Torsional levels of thiazole-5-carbaldehyde

Let φ be the S–C–C–O dihedral angle of thiazole-5-carbaldehyde (SMILES O=Cc1cncs1). In cm⁻¹, on 2π-periodic functions,

H = −(d/dφ)F(d/dφ) + V, F = 1.86 − 0.04 cos φ + 0.12 cos 2φ,
V = 1684 − 189 cos φ − 1422 cos 2φ − 98 cos 3φ + 25 cos 4φ.

V was fitted to MP2/def2-TZVP energies along a relaxed scan (rms error 3 cm⁻¹), and F to the inverse reduced moment of inertia; the rounded numbers define H. Let E₀ < E₁ < … be the levels whose states are even in φ. Bound the ground level E₀ and the spacings above it, and find what they prove about the shape of thiazole-5-carbaldehyde. All claims are about this model, not about experiment.

Bounds, including derived ones, the tabulated min U and any figure marked "at least", are rounded outwards (lower ones down, upper ones up). Percentages come from the printed numbers.

Between 0° and 180°, V peaks at 89° (3131.9). The well at 0° has V = 0.000 and V″ = 6359.00, so its harmonic quantum is √(2·1.94000·6359.00) = 157.076 and its harmonic ground level 78.538. The well at 180° has V = 574.000 and V″ = 4217.00, so its harmonic quantum is √(2·2.02000·4217.00) = 130.525 and its harmonic ground level 639.263.

For any S(φ), Barta's inequality with exp S gives E₀ ≥ min U, where U = V − (FS′)′ − FS′². A cosine series S makes U a polynomial in cos φ, whose minimum is checked by Sturm's theorem.

S = 40.13 cos φ gives U ≈ 234.625 − 100.662 cos φ − 22.542 cos 2φ − 106.881 cos 3φ + 73.313 cos 4φ, with the minima 77.788 at 6° and 139 at 127°.

S = 40.528 cos φ − 0.099 cos 2φ gives a U with the minima 77.797 at 6° and 78.022 at 126°.

S = 41.06022 cos φ + 0.3876266 cos 2φ − 0.2725477 cos 3φ gives a U with the minima 77.906126 at 0°, 77.906128 at 11° and 77.906139 at 94°.

cosines in S | best min U found | distance to the upper bound 77.906344, relative to the zero-point energy 77.9 | time
1 | 77.78 | 0.16% | 100 ms
2 | 77.79 | 0.15% | 100 ms
3 | 77.90612 | 0.00029% | 300 ms

Excited levels need another argument. Keep cos mφ for m ≤ M. Within the omitted waves H ≥ 1.73m², and only the first 4 of them couple back, so a finite matrix bounds every level from below. That floor passes E₂ only from m ≈ √(638.8/1.73) = 19.2. The upper ends are Ritz values, and the results after this table use M = 42. Rows that would repeat the one above are left out.

M | E₀ | E₂ | time
6 | [−316, 154] | [139, 1108] | 6 ms
12 | [−105, 82] | [99, 641] | 10 ms
18 | [77.58, 77.96] | [412, 639] | 10 ms
24 | [77.90613, 77.90646] | [638.817569, 638.817592] | 20 ms
30 | [77.906342, 77.906344] | [638.817589, 638.817590] | 30 ms
36 | [77.906343, 77.906344] | [638.817589, 638.817590] | 40 ms

In this table Barta's bound with 3 cosines is passed at M = 24. The lowest harmonic level, 78.538, is too high by at least 0.63.

With E₁ in [385.7033, 385.7034], the spacing E₁ − E₀ is 307.79 to 307.80. The same truncation works in the other sector, where the bounds are subtracted before rounding. Among sin mφ, the lowest level is 154.97 to 154.98 above E₀. E₀ is about 3054.0 below the lowest peak, at 89°.

Which levels belong to the well at 180°? A Ritz vector's residual, over the certified distance to the neighbouring levels, bounds the error in any probability (Davis–Kahan), here by 9×10⁻⁸. The weights from 89° to 180°, with its symmetric images, are:

level | energy | weight
E₀ | [77.906343, 77.906344] | ≤ 0.001
E₁ | [385.7033, 385.7034] | ≤ 0.001
E₂ | [638.817589, 638.817590] | ≥ 0.999

So E₂ is the first of these levels to lie mostly in that range, and it is below the well's rim, 3131.9. That conformer of thiazole-5-carbaldehyde is 560.91 to 560.92 cm⁻¹ above the ground level. Against the well at 0°, the minima alone would say 574.00, and the harmonic levels 560.73.

Gaps and ratios use the printed bounds unless stated. Intermediate decimals and uncertified values are each rounded from full precision, but the harmonic levels and the differences between wells use the printed ones.